Contact wells on a network of wires

A network has the vertices A, B, C, D, E, wires of lengths AB = 2, AC = 2, AD = 2 and AE = 1, and two infinite leads at A and one infinite lead at C. A continuous ψ on it has the energy ∫ψ′² − Σgᵢψ(i)², with g = (1/2, 1, 3, 1, 3/2) at the vertices. Enclose the lowest energy E₀.

Bounds are rounded outwards (lower ones down, upper ones up). Gaps and percentages come from the rounded numbers as printed.

At fixed values v on the wells, the least ∫(ψ′² + κ²ψ²) is κv·Mv. A stretch of length L adds coth κL to M's diagonal at both ends and −1/sinh κL between them, and a half-line adds 1. So E₀ ≥ −κ² exactly when κM − diag g ≥ 0, and as no off-diagonal entry is positive it is enough that κ(Mv)ᵢ ≥ gᵢvᵢ for one positive v. Rational e^κ makes M rational.

κ = ln 8 gives (coth, 1/sinh) = (65/63, 16/63) for L = 1 and (4097/4095, 128/4095) for L = 2. With v = (1, 1, 1, 1, 1),
  (3326/585) ln 8 ≥ 1/2, as (Mv)₁ = 24706/4095 − 128/4095 − 128/4095 − 128/4095 − 16/63 = 3326/585
  (63/65) ln 8 ≥ 1, as (Mv)₂ = −128/4095 + 4097/4095 = 63/65
  (128/65) ln 8 ≥ 3, as (Mv)₃ = −128/4095 + 8192/4095 = 128/65
  (63/65) ln 8 ≥ 1, as (Mv)₄ = −128/4095 + 4097/4095 = 63/65
  (7/9) ln 8 ≥ 3/2, as (Mv)₅ = −16/63 + 65/63 = 7/9
so E₀ ≥ −ln²8 > −4.325.

κ = ln(9/2) gives (coth, 1/sinh) = (85/77, 36/77) for L = 1 and (6577/6545, 648/6545) for L = 2. With v = (1, 1, 31, 1, 5),
  (3362/6545) ln(9/2) ≥ 1/2, as (Mv)₁ = 40046/6545 − 648/6545 − 20088/6545 − 648/6545 − 180/77 = 3362/6545
  (77/85) ln(9/2) ≥ 1, as (Mv)₂ = −648/6545 + 6577/6545 = 77/85
  (406134/6545) ln(9/2) ≥ 93, as (Mv)₃ = −648/6545 + 406782/6545 = 406134/6545
  (77/85) ln(9/2) ≥ 1, as (Mv)₄ = −648/6545 + 6577/6545 = 77/85
  (389/77) ln(9/2) ≥ 15/2, as (Mv)₅ = −36/77 + 425/77 = 389/77
so E₀ ≥ −ln²(9/2) > −2.263.

κ = ln 4 gives (coth, 1/sinh) = (17/15, 8/15) for L = 1 and (257/255, 32/255) for L = 2. Then v = (0, 0, 1, 0, 0) has Mv = (−32/255, 0, 512/255, 0, 0), and κv·Mv = (512/255) ln 4 < 3 = Σgv². So E₀ ≤ −ln²4 < −1.921.

So −2.263 ≤ E₀ ≤ −1.921, a gap of 15% of |E₀|. Numerically (uncertified) E₀ ≈ −2.2450. On the same scale the lower bounds −4.325 and −2.263 miss it by 93% and 0.80%, and the upper by 14%.